Four protons and six neutrons in the 0h11/2 shell with a hexadecapole force: bounds on the lowest I = 11, T = 1 level

Four protons and six neutrons occupy one j = 11/2 orbit, a finite basis of 24 states. In MeV,
H = −n₀ − 0.72 n₁ − 0.27 n₂ + 0.18 n₃ + 0.43 n₄ + 0.39 n₅ + 0.09 n₆ − 0.28 n₇ − 0.4 n₈ − 0.06 n₉ + 0.48 n₁₀ − 0.18 n₁₁,
where n_J counts the pairs of angular momentum J = 0, …, 11 (isospin 1 for even J, 0 for odd). The pair energies are those of a pure hexadecapole–hexadecapole attraction, rounded. Bound E, the lowest of the 788 levels with total spin I = 11 and isospin T = 1.

Bounds are rounded outwards (lower ones down, upper ones up), and the certificate's collected terms down. Gaps and percentages come from the printed numbers.

⟨H⟩ depends only on the mean n_J ≥ 0, so minimizing it under any conditions that every state obeys bounds E from below. There are 10·9/2 = 45 pairs, so E ≥ 45·(−1) = −45. Written as a sum over pairs, T² fixes Y = n₀ + n₂ + n₄ + n₆ + n₈ + n₁₀ at T(T + 1)/2 + 3·10·8/8 = 31. Likewise I² fixes X = 2 n₁ + 6 n₂ + 12 n₃ + 20 n₄ + 30 n₅ + 42 n₆ + 56 n₇ + 72 n₈ + 90 n₉ + 110 n₁₀ + 132 n₁₁ at I(I + 1) + 10·8·j(j + 1) = 132 + 2860 = 2992. These sum rules give −23.99, at n₀ = 136/9, n₈ = 143/9 and n₁₁ = 14.

The square of the rank-k multipole operator (k = 2, …, 11) can't be negative. Recoupled into pairs, it is G_k = 10 + 2 Σ R_k(J) n_J ≥ 0, with R_k(J) = −12(−1)^J{11/2 11/2 J; 11/2 11/2 k} (a 6j symbol). The isovector one (k ≥ 1) is G′_k = 30 + 2 (Σ_(J even) − 3 Σ_(J odd)) R_k(J) n_J ≥ 0. The SO(5) quasi-spin Casimir gives n₀ = [(10 − v)(20 − v)/4 + t(t + 1) − 2]/12 at seniority v and reduced isospin t. State counting allows (v, t) = (4, 2), (4, 1), (6, 3), (4, 0) and (6, 2), with n₀ = 7/3, 2, 2, 11/6 and 3/2, and five more, down to 0, so n₀ ≤ 7/3.

Of these 22 inequalities the minimum violates 13. Each step imposes the violated one that raises the bound most. Only the closest runners-up are named, and bounds come from the unrounded minima.
1. G₇ = 10 − (461890 n₀ + 100130 n₁ − 204782 n₂ − 132430 n₃ + 127585 n₄ + 135185 n₅ − 114855 n₆ − 107031 n₇ + 182055 n₈ − 102985 n₉ + 27775 n₁₀ − 3025 n₁₁)/230945 is −32.6 there. Imposing G₇ ≥ 0 gives E ≥ −16.04, at n₀ ≈ 4.40, n₂ ≈ 11.69, n₈ ≈ 14.91 and n₁₁ = 14. In its place, n₀ ≤ 7/3 would give −20.15, G₃ (which was −12) would give −20.65 and G₉ (which was −23) would give −20.75.
2. G′₁ = 30 − (286 n₀ − 834 n₁ + 262 n₂ − 714 n₃ + 206 n₄ − 498 n₅ + 118 n₆ − 186 n₇ − 2 n₈ + 222 n₉ − 154 n₁₀ + 726 n₁₁)/143 is −71.1 there. Imposing G′₁ ≥ 0 gives E ≥ −15.17, at n₁ ≈ 0.822, n₂ ≈ 6.86, n₇ ≈ 6.95, n₈ ≈ 24.14 and n₁₁ ≈ 6.23. In its place, G′₂ (which was −9.5) would give −15.72, G₁₁ (which was −13) would give −15.73 and G′₃ (which was −23) would give −15.77.
3. G₆ = 10 + (4862 n₀ + 2006 n₁ − 1258 n₂ − 2210 n₃ − 425 n₄ + 1651 n₅ + 1203 n₆ − 1209 n₇ − 1335 n₈ + 1885 n₉ − 803 n₁₀ + 121 n₁₁)/2431 is −9.3 there. Imposing G₆ ≥ 0 gives E ≥ −14.31, at n₁ ≈ 1.91, n₂ ≈ 6.86, n₇ ≈ 1.10, n₈ ≈ 24.14, n₉ ≈ 7.21 and n₁₁ ≈ 3.77. In its place, G′₈ (which was −5.1) would give −14.75.
4. G₈ = 10 + (92378 n₀ − 646 n₁ − 47158 n₂ + 4522 n₃ + 36499 n₄ − 15485 n₅ − 25365 n₆ + 36411 n₇ − 22287 n₈ + 7681 n₉ − 1463 n₁₀ + 121 n₁₁)/46189 is −6.60 there. Imposing G₈ ≥ 0 gives E ≥ −13.72, at n₀ ≈ 1.04, n₂ ≈ 4.75, n₆ ≈ 2.15, n₇ ≈ 5.21, n₈ ≈ 23.06, n₉ ≈ 5.69 and n₁₁ ≈ 3.10. In its place, G′₆ (which was −7.2) would give −14.12.
5. G₂ = 10 + (10010 n₀ + 9170 n₁ + 7562 n₂ + 5330 n₃ + 2690 n₄ − 70 n₅ − 2590 n₆ − 4438 n₇ − 5110 n₈ − 4030 n₉ − 550 n₁₀ + 6050 n₁₁)/5005 is −10.9 there. Imposing G₂ ≥ 0 gives E ≥ −13.35, at n₀ ≈ 1.41, n₁ ≈ 0.896, n₂ ≈ 6.54, n₇ ≈ 4.08, n₈ ≈ 20.94, n₉ ≈ 4.98, n₁₀ ≈ 2.11 and n₁₁ ≈ 4.05. In its place, G′₈ (which was −0.26) would give −13.71.
6. G₃ = 10 − (6006 n₀ + 4998 n₁ + 3198 n₂ + 1006 n₃ − 1058 n₄ − 2450 n₅ − 2730 n₆ − 1722 n₇ + 294 n₈ + 2358 n₉ + 2574 n₁₀ − 2178 n₁₁)/3003 is −3.8 there. Imposing G₃ ≥ 0 gives E ≥ −13.33, at n₀ ≈ 1.31, n₁ ≈ 1.04, n₂ ≈ 5.88, n₆ ≈ 1.27, n₇ ≈ 4.48, n₈ ≈ 20.78, n₉ ≈ 3.78, n₁₀ ≈ 1.77 and n₁₁ ≈ 4.69.
Now all 22 hold. For a certificate, subtract the conditions with rounded multipliers, collect terms, and give all 45 pairs the lowest coefficient:
H ≥ H − 0.5015 G₇ − 0.06948 G′₁ − 0.1556 G₆ − 0.126 G₈ − 0.03836 G₂ − 0.007036 G₃ − 0.6275 (Y − 31) − 0.009228 (X − 2992)
≥ 36.6933 − 1.1114 n₀ − 1.1115 n₁ − 1.1116 n₂ − 0.4746 n₃ − 0.1004 n₄ + 0.0961 n₅ − 1.1116 n₆ − 1.1116 n₇ − 1.1115 n₈ − 1.1115 n₉ − 1.1115 n₁₀ − 1.1115 n₁₁
≥ 36.6933 − 45·1.1116 ≥ −13.33.
Leaving out one group at a time, the linear program falls to −17.11 without the odd-rank G_k, to −14.75 without the even-rank G_k and to −14.36 without the G′_k, and can spare seniority.

Trial states in this sector bound E from above. One of greatest G₂, with n_J ≈ 0.91, 0.96, 4.33, 1.62, 5.35, 1.81, 5.21, 1.42, 4.65, 2.18, 10.55, 6.01, gives E ≤ 2.59. The best I = 11, T = 1 vector in 9,620 determinants (1 s), with n_J ≈ 1.17, 0.98, 3.14, 0.86, 2.35, 1.12, 5.62, 3.09, 13.09, 3.35, 5.64, 4.60, gives E ≤ −5.03. The best vector's excess of 8.30 MeV over −13.33 comes from the certificate's terms (multiplier times value in the unrounded state), led by 1.0112·2.35 for n₄ (29%), 0.5015·3.35 for G₇ (20%), 1.2077·1.12 for n₅ (16%), 0.1556·6.10 for G₆ (11%) and 0.06948·9.50 for G′₁ (8%).

For O of the form a†a†a† (T1) or a†a†a (T2), the three-body terms of O†O + OO† ≥ 0 cancel, which leaves 61 matrix conditions on the n_J, of size ≤ 12. Step 6 violates 35, above all T2 at rank 9/2 and isospin 1/2. That one implies 48 n₀ + 11 n₁ − 19 n₂ + n₃ + 35 n₄ + 36 n₅ + 38 n₆ + 6 n₇ − 22 n₈ + 5 n₉ − 11 n₁₀ + 28 n₁₁ ≥ 0, where step 6 has −289, and this cut alone gives −12.94. With all 61, a minimum (uncertified) has n_J ≈ 1.85, 1.23, 3.77, 0.52, 0.53, 0.51, 5.26, 3.50, 15.54, 3.17, 4.04, 5.08.
conditions | E ≥ | gap | time
sum rules | −23.99 | 281% | <1 ms
linear program | −13.33 | 123% | 3 ms
+ T1 | −11.73 | 99% | 40 ms
+ T2 | −9.13 | 61% | 0.1 s
Gaps to the upper bound are shares of the 6.74 MeV of binding below 1.71, the mean energy of all T = 1 states. So −9.13 ≤ E ≤ −5.03 MeV, with the lower bound from the T2 row, whose own certificate isn't printed.

Nearby spins have these numbers of levels, two lower bounds and upper bound.
I | levels | linear program | + T1, T2 | E ≤
7 | 791 | −14.03 | −9.93 | −6.00
8 | 850 | −13.88 | −9.76 | −6.86
9 | 828 | −13.72 | −9.57 | −5.30
10 | 844 | −13.53 | −9.36 | −6.29
11 | 788 | −13.33 | −9.13 | −5.03
12 | 769 | −13.11 | −8.88 | −5.52
13 | 691 | −12.87 | −8.60 | −4.95
14 | 649 | −12.61 | −8.30 | −4.96
A further trial vector, of unrestricted spin, puts the lowest T = 1 level at or below −7.99. Run on all 35 possible spins, listed or not, the linear program leaves I ≤ 26 for it, the least bound among the rest being −7.57 at I = 27. Adding T1 and T2 leaves I ≤ 14, the least bound among the rest being −7.98 at I = 15.